6 to 41 fermions held together by a power-law potential

N identical fermions move in the three-dimensional continuum at zero total momentum, with H = Σpᵢ²/2m + Σv(rᵢⱼ) over all pairs and v(r) = √r. Units are ħ = m = 1. They have three spin states. Bound the bottom E of the spectrum when these hold 2 + 2 + 2, 3 + 3 + 2, 9 + 9 + 9 or 14 + 14 + 13 particles.

Bounds are rounded outwards (lower ones down, upper ones up), with each boson energy in the summary rounded up. Gaps come from the printed numbers.

Pairs. At zero total momentum H is the sum over pairs of ap² + v with a = 2/N (Hall–Post), so an even pair is above that operator's lowest even level, and an odd pair above its lowest odd one. Even pairs outnumber odd ones by at most Σ(column − row) over the Young diagram whose columns are the spin populations.
Stars. H is also half the sum, over each choice of a central particle, of the others moving independently around it in ap² + v with a = 1/(N − 1) (Lévy-Leblond). They must fill its levels by Pauli's rule. Let Fₙ be the sum of the lowest n states; labels such as 1p count the levels within a partial wave. A spin state with n particles then contributes [(N − n)Fₙ + nFₙ₋₁]/2.
Upper bounds come from determinants of oscillator orbitals, the lowest being exp(−r²/2s), filled in the order x, y, z, xx, xy, xz, yy, …. With Q quanta, their internal kinetic energy is (Q + (3/2)(N − 1))/2s, and their potential energy is a sum of Talmi integrals Iₖ, the means of v in the densities r²ᵏ exp(−r²/2s). As v is concave in r², any tangent α + λr² lies above it, and that solvable problem bounds E from the same side (envelope theory).

N = 2 + 2 + 2. At a = 1/3 the even and odd levels are at least 1.471 and 1.846. The diagram gives 3, so at least 6 of the 15 pairs are odd, and E ≥ 9 × 1.471 + 6 × 1.846 ≥ 24.31. At a = 1/5 the lowest states are at or above 1.328 (1s) and 1.667 (1p ×3), so E ≥ 6 F₂ + 3 F₁ = 6 × 2.995 + 3 × 1.328 ≥ 21.95. The determinant has Q = 3 and ⟨H⟩ = 5.25/s + (33/4)I₀ + (9/2)I₁ + (9/4)I₂. At s = 1.03, I₀, I₁, … ≈ 1.2424, 1.4495, 1.5944, so ⟨H⟩ ≈ 5.10 + 20.36 and E ≤ 25.46. The tangent at r = 2.03 has α ≈ 1.069 and λ ≈ 0.08644, so E ≤ 15α + 10.5√(12λ) ≤ 26.73.

N = 3 + 3 + 2. At a = 1/4 the even and odd levels are at least 1.389 and 1.743. The diagram gives 0, so at least 14 of the 28 pairs are odd, and E ≥ 14 × 1.389 + 14 × 1.743 ≥ 43.84. At a = 1/7 the lowest states are at or above 1.242 (1s) and 1.558 (1p ×3), so E ≥ 5 F₃ + 6 F₂ + F₁ = 5 × 4.358 + 6 × 2.800 + 1 × 1.242 ≥ 39.83. The determinant has Q = 5 and ⟨H⟩ = 7.75/s + 12I₀ + 12I₁ + 4I₂. At s = 0.843, I₀, I₁, … ≈ 1.1817, 1.3787, 1.5165, so ⟨H⟩ ≈ 9.193 + 36.791 and E ≤ 45.99. The tangent at r = 1.89 has α ≈ 1.0311 and λ ≈ 0.096216, so E ≤ 28α + 15.5√(16λ) ≤ 48.11.

N = 9 + 9 + 9. At a = 2/27 the even and odd levels are at least 1.089 and 1.366. The diagram gives −81, so at least 216 of the 351 pairs are odd, and E ≥ 135 × 1.089 + 216 × 1.366 ≥ 442.0. At a = 1/26 the lowest states are at or above 0.955 (1s), 1.199 (1p ×3), 1.329 (2s) and 1.385 (1d ×5), so E ≥ 27 F₉ + 13.5 F₈ = 27 × 11.421 + 13.5 × 10.036 ≥ 443.8. The determinant has Q = 39 and ⟨H⟩ = 39/s + (309/4)I₀ + (633/4)I₁ + (39/4)I₂ + (297/4)I₃ + (63/2)I₄. At s = 0.381, I₀, I₁, … ≈ 0.96892, 1.1304, 1.2435, 1.3323, 1.4063, so ⟨H⟩ ≈ 102.4 + 409.1 and E ≤ 511.5. The tangent at r = 1.48 has α ≈ 0.9124 and λ ≈ 0.1389, so E ≤ 351α + 78√(54λ) ≤ 533.9.

N = 14 + 14 + 13. At a = 2/41 the even and odd levels are at least 1.002 and 1.257. The diagram gives −220, so at least 520 of the 820 pairs are odd, and E ≥ 300 × 1.002 + 520 × 1.257 ≥ 954. At a = 1/40 the lowest states are at or above 0.876 (1s), 1.100 (1p ×3), 1.219 (2s), 1.270 (1d ×5), 1.364 (2p ×3) and 1.412 (1f ×7), so E ≥ 27 F₁₄ + 28 F₁₃ + 6.5 F₁₂ = 27 × 17.249 + 28 × 15.837 + 6.5 × 14.473 ≥ 1003. The determinant has Q = 78 and ⟨H⟩ ≈ 69/s + 1258.065 s^(1/4). At s = 0.297, ⟨H⟩ ≈ 232.32 + 928.74 and E ≤ 1162. The tangent at r = 1.4 has α ≈ 0.8874 and λ ≈ 0.1509, so E ≤ 820α + 138√(82λ) ≤ 1214.

Summary. The first bound puts every pair in the even level. The gap is between the best lower bound and the upper one, relative to the trial state's kinetic energy.
N | no Pauli rule | parity | stars | upper bound | gap
2 + 2 + 2 | 22.06 | 24.31 | 21.95 | 25.46 | 23% (parity)
3 + 3 + 2 | 38.89 | 43.84 | 39.83 | 45.99 | 23% (parity)
9 + 9 + 9 | 382.2 | 442.0 | 443.8 | 511.5 | 66% (stars)
14 + 14 + 13 | 821 | 954 | 1003 | 1162 | 68% (stars)
Subtracting the energy of a Gaussian state of as many bosons proves that antisymmetry costs at least 24.31 − 22.18 = 2.13 for N = 6, 43.84 − 39.08 = 4.76 for N = 8, 443.8 − 384.1 = 59.7 for N = 27 and 1003 − 826 = 177 for N = 41.